Ten spin-polarized electrons on Haldane's sphere at 2l = 22 with Coulomb repulsion in the n = 1 level

N = 10 spin-polarized electrons share the 23 orbitals of one Landau level on a sphere, a finite shell with l = 11. That is one flux quantum above the value 2l = (5/2) N − 4 of Jain's ν = 2/5 state. With n_m the number of pairs of angular momentum 2l − m (m odd), and Haldane's pseudopotentials V_m as coefficients,
H = 0.4689 n₁ + 0.3683 n₃ + 0.2776 n₅ + 0.2373 n₇ + 0.2136 n₉ + 0.1981 n₁₁ + 0.1874 n₁₃ + 0.1799 n₁₅ + 0.1748 n₁₇ + 0.1714 n₁₉ + 0.1697 n₂₁.
These are the rounded values for 1/r (in units of e²/εℓ) in the n = 1 Landau level, with r the chord in magnetic lengths ℓ and radius √10. There is no neutralizing background. Bound the ground-state energy E.

Bounds are rounded outwards (lower ones down, upper ones up), and the certificate's constant down. Gaps come from the printed numbers, and the shares of the excess are rounded to sum to 100%.

The 11 numbers n_m ≥ 0 sum to 45. Spread evenly over the pair states they give 12.773, the mean energy of all 1,144,066 states. The occupations 11000000111111000000011 of the L_z orbitals give E ≤ 12.131. An unrestricted determinant (0.2 s) gives E ≤ 12.090. The best vector in 27,718 occupation states (2 s) gives E ≤ 11.949. Gaps to the best upper bound are given as shares of the 0.824 gained below that mean.

Minimizing ⟨H⟩ over mean n_m, under conditions that every state obeys, bounds E from below. The rank-k density multipole has the square G_k = 10 + 2 Σ R_k(m) n_m ≥ 0, where the 6j symbol in R_k(m) = 23(−1)^m{11 11 22−m; 11 11 k} makes it a polynomial in x = (22 − m)(23 − m)/264 − 1: R₁ = x, R₂ = (264 x² + x − 88)/175.
With G₁ alone, the minimum 10.580 has n₇ ≈ 40.86 and n₉ = 120/29, where R₁ ≈ −0.091, −0.311 and G₁ = 0. Dually, with rounded multipliers, every V_m ≥ 0.2471 + 0.1079 R₁, and Σ R_k n_m ≥ −5, so E ≥ 45·0.2471 − 5·0.1079 ≥ 10.580.
With G₁ and G₂ alone, the minimum 11.409 has n₁ ≈ 0.421, n₅ ≈ 33.80 and n₂₁ ≈ 10.78, where R₂ ≈ 0.350, −0.464, 0.977 and G₁ = G₂ = 0. Dually, again with rounded multipliers, every V_m ≥ 0.2858 + 0.2032 R₁ + 0.0875 R₂, so E ≥ 45·0.2858 − 5·0.2907 ≥ 11.407.
With G₁, …, G₃ alone, the minimum 11.709 has n₁ ≈ 3.87, n₅ ≈ 25.09, n₁₃ ≈ 5.70 and n₁₅ ≈ 10.33, where R₃ ≈ −0.054, −0.241, 0.281, −0.034 and G₁ = G₂ = G₃ = 0.
With G₁, …, G₆ alone, the minimum 11.713 has n₁ ≈ 3.96, n₅ ≈ 24.75, n₁₃ ≈ 9.35, n₁₅ ≈ 5.62 and n₂₁ ≈ 1.32, where R₆ ≈ −0.443, −0.107, 0.038, −0.369, 0.841 and G₁ = G₂ = G₃ = G₆ = 0.
Each row gives the bound, and the multipole that its minimum violates most, both from unrounded n_m.
conditions | E ≥ | gap | worst multipole | time
G_k, k ≤ 1 | 10.580 | 166% | G₂ = −33 | <1 ms
G_k, k ≤ 2 | 11.409 | 66% | G₇ = −29 | <1 ms
G_k, k ≤ 3 | 11.709 | 29% | G₇ = −8.4 | <1 ms
G_k, k ≤ 4 | 11.709 | 29% | G₇ = −8.4 | <1 ms
G_k, k ≤ 5 | 11.709 | 29% | G₇ = −8.4 | <1 ms
G_k, k ≤ 6 | 11.713 | 29% | G₇ = −14 | <1 ms
G_k, k ≤ 8 | 11.730 | 27% | G₁₂ = −6.5 | 1 ms
G_k, k ≤ 10 | 11.730 | 27% | G₁₂ = −6.5 | 2 ms
G_k, k ≤ 12 | 11.730 | 27% | G₁₃ = −6.1 | 2 ms
G_k, k ≤ 16 | 11.734 | 26% | all ≥ 0 | 4 ms
Onsager's choice, subtracting the potential's own multipole expansion, gives 10.665 (gap 156%).

A rounded certificate for the full linear program subtracts
0.0968 G₁ + 0.0443 G₂ + 0.0114 G₃ + 0.0013 G₆ + 0.0009 G₇ + 0.0004 G₁₂ + 0.0012 G₁₃ + 0.001 G₁₄
from H, leaving the constant −1.57300 and pair energies ≥ 0.29567. So E ≥ 45·0.29567 − 1.57300 ≥ 11.732. The best trial state's excess of 0.217 over that sits, by unrounded values, in n₃ (34%), G₃ (29%), G₂ (24%) and G₆ (3%), with the other 10% in smaller terms. The unrounded certificate, which isn't printed, proves the stronger 11.734.

For cubic O, O†O + OO† has no three-body part, so it constrains the n_m too. Its positivity for O = a†a†a† (T1: 29 blocks up to 4×4, 90 ms) gives 11.812 (gap 17%). Adding O = a†a†a (T2: 33 blocks up to 11×11, 0.2 s) gives 11.876 (gap 8.9%). In all, 11.876 ≤ E ≤ 11.949, with the lower bound from the run with T2, whose own certificate isn't printed.

The mean n_m for m ≤ 19 at each optimum, and the structure factor from all the unrounded n_m (uncertified):
m | x | spread evenly | linear program | + T1, T2 | best trial
1 | 0.75 | 7.65 | 4.78 | 4.69 | 4.88
3 | 0.44 | 6.94 | 0 | 3.53 | 4.62
5 | 0.16 | 6.23 | 18.82 | 11.56 | 9.43
7 | −0.09 | 5.51 | 4.45 | 7.64 | 7.36
9 | −0.31 | 4.80 | 4.74 | 5.01 | 5.16
11 | −0.50 | 4.09 | 2.41 | 2.92 | 3.74
13 | −0.66 | 3.38 | 1.18 | 1.92 | 2.67
15 | −0.79 | 2.67 | 1.78 | 2.00 | 2.41
17 | −0.89 | 1.96 | 3.29 | 2.38 | 2.30
19 | −0.95 | 1.25 | 3.55 | 2.19 | 1.69
G_k/10 for k = 1, …, 12, linear program: 0, 0, 0, 2.24, 1.19, 0, 0, 0.19, 1.94, 1.61, 1.23, 0.
+ T1, T2: 0.00, 0.08, 0.27, 1.86, 0.70, 0.45, 0.41, 0.75, 1.06, 1.06, 0.82, 0.55.
Best trial: 0.002, 0.12, 0.55, 1.39, 0.77, 0.52, 0.58, 0.73, 0.92, 0.87, 0.75, 0.61.

Adding ⟨H⟩ ≤ 11.949 and extremizing each quantity proves that every ground state has 2.41 ≤ ⟨n₁⟩ ≤ 6.39, 1.84 ≤ ⟨n₃⟩ ≤ 9.43, 6.66 ≤ ⟨G₄⟩ ≤ 20.99 and G₁ ≤ 0.750. As L(L + 1) = 132 G₁, its angular momentum is L ≤ 9, out of a possible 65.